Two-mode Dicke model of 20 + 2 qubits

Qubits with Pauli matrices X, Y, Z form groups of N = 20 and 2, and Σₛ sums over group s. They couple to two untruncated modes through q = a + a†, q′ = b + b† and yₛ = ΣₛXᵢ/√Nₛ. In units of a's quantum,
H = a†a + 2.25b†b + 0.5Σ₁Zᵢ + 2Σ₂Zᵢ + 0.4qy₁ + 0.2qy₂ + 0.4q′y₂.
Enclose the ground energy E over all spin sectors, and ⟨q²⟩.

Bounds and percentage ranges are rounded outwards (lower ends down, upper ends up), and product states' energies are rounded up. Gaps and percentage errors come from the printed numbers.

With |A|² = A†A, a†a = |a − a†|²/4 + q²/4 − 1/2, so the commuting coordinates x = (q, q′, y₁, y₂) have the potential xᵀKx/4, with K = [1, 0, 0.8, 0.4; 0, 2.25, 0, 0.8; 0.8, 0, 0, 0; 0.4, 0.8, 0, 0]. The qubits' splittings are Δ = 1, 4. If each group were an oscillator (Holstein–Primakoff), the squared frequencies would be the eigenvalues of diag(1, 2.25, 1, 4)(K + diag(0, 0, 1, 4)), so z⁴ − 23.0625z³ + 117.085z² − 154.1825z + 23.8464 = 0 and z ≈ 0.178, 1.77, 4.57, 16.5. The unrounded roots estimate E as (Σ√z − 8.25)/2 − 14 ≈ −14.14587. A product state with ⟨X⟩ = 0, 0, and each mode in its best Gaussian state, gives E ≤ −14.0000. Ritz's method on 19488 permutation-symmetric states about it gives E ≤ −14.1426, a gain of C ≈ 0.143.

From below, subtract |A|²/4 for one operator A on each mode and each qubit, as if the ground state were a Gaussian in x.
For a: A = (a − a†) + 0.877q − 0.014q′ + 0.454y₁ + 0.084y₂. Its commutator leaves (0.877 − 1)/2 = −0.0615.
For b: A = 1.5(b − b†) − 0.021q + 1.477q′ + 0.005y₁ + 0.194y₂. Its commutator leaves (2.2155 − 2.25)/2 = −0.01725.
For a qubit of group 1: A = −icY + 1.011(X − y₁/√20) + (0.447q + 0.003q′ + 0.901y₁ − 0.008y₂)/√20. Its own X has the weight 1.011 + (0.901 − 1.011)/20 = 1.0055, so c = 1/1.0055 ≈ 0.99453 makes the commutator supply 0.5Z. In the sum over the group, Σ(X − y/√N)² = N − y² and its cross terms cancel, so the group costs 20(c² + 1.011²)/4 ≤ 10.0561.
For a qubit of group 2: A = −icY + 2.014(X − y₂/√2) + (0.166q + 0.256q′ − 0.016y₁ + 2.001y₂)/√2. Its own X has the weight 2.014 + (2.001 − 2.014)/2 = 2.0075, so c = 4/2.0075 ≈ 1.9925, and the cost is 2(c² + 2.014²)/4 ≤ 4.0132.
Let W's rows be the linear forms in x that end each A. What is left of K is
K + diag(0, 0, 1.011², 2.014²) − WᵀW = [0.003065, −0.000542, 0.001856, 0.001816; −0.000542, 0.00273, 0.000364, 0.002406; 0.001856, 0.000364, 0.003923, 0.000118; 0.001816, 0.002406, 0.000118, 0.007439].
That is positive semidefinite, with the nonzero pivots 0.0031, 0.0026, 0.0026, 0.0024, so E ≥ −0.0615 − 0.01725 − 10.0561 − 4.0132 = −14.14805.

With more digits, and with parts of W left out:
restriction | lower bound | gap/C | time
no x in the modes' A (adiabatic) | −15.626 | 10 | 20 ms
W diagonal | −15.303 | 8.1 | 20 ms
no q or q′ in the qubits' A | −14.318 | 1.2 | 20 ms
no y in the modes' A | −14.255 | 0.79 | 20 ms
no restriction | −14.1438 | 0.0084 | 10 ms
The oscillator estimate is too low by 1.4% to 2.3% of C.

Re-optimized squares give H + 0.01q² ≥ −14.1287 and H − 0.01q² ≥ −14.1598. Subtracting E ≤ −14.1426 and dividing shows 1.39 ≤ ⟨q²⟩ ≤ 1.72 in the ground state, where a's vacuum has 1.

With one thing changed, and C taken afresh in each row:
change | product state's ⟨X⟩ | its energy | oscillator estimate | E | gap/C
mode–qubit couplings × 0.25 | 0, 0 | −14.0000000 | −14.0071776 | [−14.0071757, −14.0071736] | 2.9e-4
× 0.5 | 0, 0 | −14.000000 | −14.029734 | [−14.029684, −14.029660] | 8.1e-4
× 0.75 | 0, 0 | −14.00000 | −14.07167 | [−14.07133, −14.07115] | 0.0025
× 1.5 | 0.776, 0.491 | −15.115 | unstable | [−15.404, −15.243] | 1.3
× 2 | 0.939, 0.793 | −20.735 | unstable | [−20.956, −20.793] | 2.8
each N × 4 | 0, 0 | −56.00000 | −56.14587 | [−56.14533, −56.14499] | 0.0023
each N × 20 | 0, 0 | −280.000000 | −280.145871 | [−280.145765, −280.145692] | 5.0e-4